Anticommutation bounds for Ising bonds with mixed axes in a field on a 10-site fragment of the square lattice

With Pauli matrices X, Y, Z on 10 sites, H is the sum of
XᵢXⱼ on i–j = 1–3, 3–4, 3–5, 6–7, 7–8, 7–9
3ZᵢZⱼ on i–j = 1–2, 2–4, 5–6, 8–10, 9–10
−Zᵢ on every site
Bound its lowest eigenvalue E₀.

Bounds, including those on the stars' eigenvalues, are rounded outwards (lower ones down, upper ones up). Percentages come from the printed bounds.

The 21 terms alone give E₀ ≥ −16×1 − 5×3 = −31. If strings P anticommute in pairs, (Σ cP)² = Σ c². Split H into such groups, and add up their minima:
  X₁X₃ + 3Z₁Z₂ ≥ −√10
  X₃X₄ + 3Z₂Z₄ ≥ −√10
  X₃X₅ − Z₃ ≥ −√2
  X₆X₇ + 3Z₅Z₆ ≥ −√10
  X₇X₈ + 3Z₈Z₁₀ ≥ −√10
  X₇X₉ + 3Z₉Z₁₀ ≥ −√10
  the 9 terms left, one by one, ≥ −9
So E₀ ≥ −5×√10 − √2 − 9×1 ≥ −26.226.

Halving some terms between two groups does better:
  0.5X₁X₃ + 3Z₁Z₂ ≥ −√9.25
  0.5X₁X₃ − Z₃ ≥ −√1.25
  0.5X₃X₄ + 3Z₂Z₄ ≥ −√9.25
  0.5X₃X₄ − Z₄ ≥ −√1.25
  0.5X₃X₅ + 3Z₅Z₆ ≥ −√9.25
  0.5X₃X₅ − Z₅ ≥ −√1.25
  0.5X₆X₇ − Z₆ ≥ −√1.25
  0.5X₆X₇ − Z₇ ≥ −√1.25
  0.5X₇X₈ + 3Z₈Z₁₀ ≥ −√9.25
  0.5X₇X₈ − Z₈ ≥ −√1.25
  0.5X₇X₉ + 3Z₉Z₁₀ ≥ −√9.25
  0.5X₇X₉ − Z₉ ≥ −√1.25
  −Z₁ ≥ −1
  −Z₂ ≥ −1
  −Z₁₀ ≥ −1
So E₀ ≥ −5×√9.25 − 7×√1.25 − 3×1 ≥ −26.034.

Or split H into stars, each with the field on a site and half of each of its bonds. Their lowest eigenvalues are at least −2.55 for {1,4,5,6,8,9}, −4 for {2,10} and −1.803 for {3,7}, so E₀ ≥ −26.906.

From above, take a stabilizer state with Z₁ = Z₃ = Z₄ = Z₅ = Z₇ = Z₈ = Z₉ = +1 and Z₁Z₂ = Z₅Z₆ = Z₈Z₁₀ = −1. Then Z₂Z₄ = Z₁Z₂·Z₁·Z₄ = −1, Z₉Z₁₀ = Z₈Z₁₀·Z₈·Z₉ = −1, Z₂ = Z₁Z₂·Z₁ = −1 (frustrated), Z₆ = Z₅Z₆·Z₅ = −1 (frustrated) and Z₁₀ = Z₈Z₁₀·Z₈ = −1 (frustrated). The other 6 terms average 0, as each anticommutes with one of these (X₁X₃ with Z₁, X₃X₄ with Z₃, X₃X₅ with Z₃, X₆X₇ with Z₇, X₇X₈ with Z₇, X₇X₉ with Z₇). So E₀ ≤ −5×3 − 7×1 + 3×1 = −19.

Diagonalization certifies −19.67500 ≤ E₀ ≤ −19.67499. Relative to that upper bound, the groups are 32% off, the stars 37% and the stabilizer state 3.4%. A moment bound minimizes ⟨H⟩ requiring only ⟨O†O⟩ ≥ 0, for O in the span of 1 and:
  the 30 single Paulis (29 moments after symmetry): E₀ ≥ −22.248, 13% off
  the 21 terms, knowing only which anticommute (Lovász): E₀ ≥ −25.773, 31% off
  the terms, with their true products (58 moments): E₀ ≥ −19.954, 1.4% off
  + all strings on a site or bond (145 moments, 0.1 s): E₀ ≥ −19.687, 0.061% off
  + products of touching terms (206 moments, 0.2 s): E₀ ≥ −19.6780, 0.015% off
  + products of any two terms (727 moments, 4 s): E₀ ≥ −19.67500, <0.001% off

Uncertified means of each type of term:
term | Lovász | last relaxation | a ground state
XX | −0.254 | −0.227 | −0.228
ZZ | −0.968 | −0.968 | −0.968
Z | 0.973 | 0.379 | 0.379